A conformal image of the disc, of degree 7

The region is the image of |z| < 1 under f = z + z²/10 − z³/15 − 3z⁷/35. Bound the lowest eigenvalue λ of the continuum −∇² with a hard wall.

Bounds are rounded outwards (lower ones down, upper ones up). Gaps and percentages come from the printed bounds.

Here f′ = 1 + z/5 − z²/5 − 3z⁶/5, and 1/5 + 1/5 + 3/5 ≤ 1, so Re f′ > 0 and f is one-to-one, though the wall has a cusp wherever f′ vanishes on the rim. Pulled back to the disc, with z = r exp(iθ), the problem is −∇²ψ = λ|f′|²ψ. The area is π(1 + 1/50 + 1/75 + 9/175) ≤ 1.08477π, so with j = 2.4048255…, Faber–Krahn gives λ ≥ j²/1.08477 ≥ 5.331. The trial state 1 − r² gives λ ≤ 1/(1/6 + 1/600 + 1/1500 + 1/1400) ≤ 5.893. The torsion function solves −∇²w₁ = |f′|² term by term:

source | term of w₁ | ∫source×w₁/π
1 | (1 − r²)/4 | 723/5600
r²/25 | (1 − r⁴)/400 | 0.00173
r⁴/25 | (1 − r⁶)/900 | 0.00087
9r¹²/25 | 9(1 − r¹⁴)/4900 | 0.00170
2r/5 × cos θ | (r − r³)/20 × cos θ | 3/2000
−2r³/25 × cos θ | −(r − r⁵)/300 × cos θ | −0.00015
−2r²/5 × cos 2θ | −(r² − r⁴)/30 × cos 2θ | 1/1800
6r⁸/25 × cos 4θ | (r⁴ − r¹⁰)/350 × cos 4θ | 0.00001
−6r⁷/25 × cos 5θ | −3(r⁵ − r⁹)/700 × cos 5θ | 0.00002
−6r⁶/5 × cos 6θ | −3(r⁶ − r⁸)/70 × cos 6θ | 0.00046

The last column adds up to m₁ ≤ 0.13581. The disc with the same torsional rigidity πm₁ has a lower level (Kohler-Jobin), so λ ≥ j²/√(8m₁) ≥ 5.5482. Iterate −∇²wₙ₊₁ = |f′|²wₙ exactly, with mₙ = ∫|f′|²wₙ/π and m₀ = area/π. Then wₙ has the energy m₂ₙ₋₁/m₂ₙ, an upper bound, and the variance m₂ₙ₋₂/m₂ₙ − (m₂ₙ₋₁/m₂ₙ)². From below, Payne–Rayner's (∫ψ)² ≥ (4π/λ)∫ψ² gives λ²ⁿ⁺¹ ≥ 4/m₂ₙ, and Temple can use λ₂ ≥ 10.6, twice Faber–Krahn's bound (Krahn–Szegő).

n | m₂ₙ₋₁ | m₂ₙ | variance | Payne–Rayner | Temple | upper | Temple's gap/upper | time so far
1 | 0.1358089 | 0.02311337 | 12.408 | 5.5726 | 3.249 | 5.876 | 45% | 3 ms
2 | 0.004070743 | 0.0007210479 | 0.183 | 5.6081 | 5.608 | 5.6456 | 0.67% | 30 ms
3 | 0.0001278555 | 2.267601×10⁻⁵ | 0.0067 | 5.6169 | 5.6370 | 5.6384 | 0.025% | 0.1 s

The best mixtures of the first two, three and four iterates put λ in [5.621, 5.640], [5.637991, 5.638061] and [5.638054, 5.638055]. Against the last upper bound, Faber–Krahn is 5.4% too low, and Kohler-Jobin 1.6%.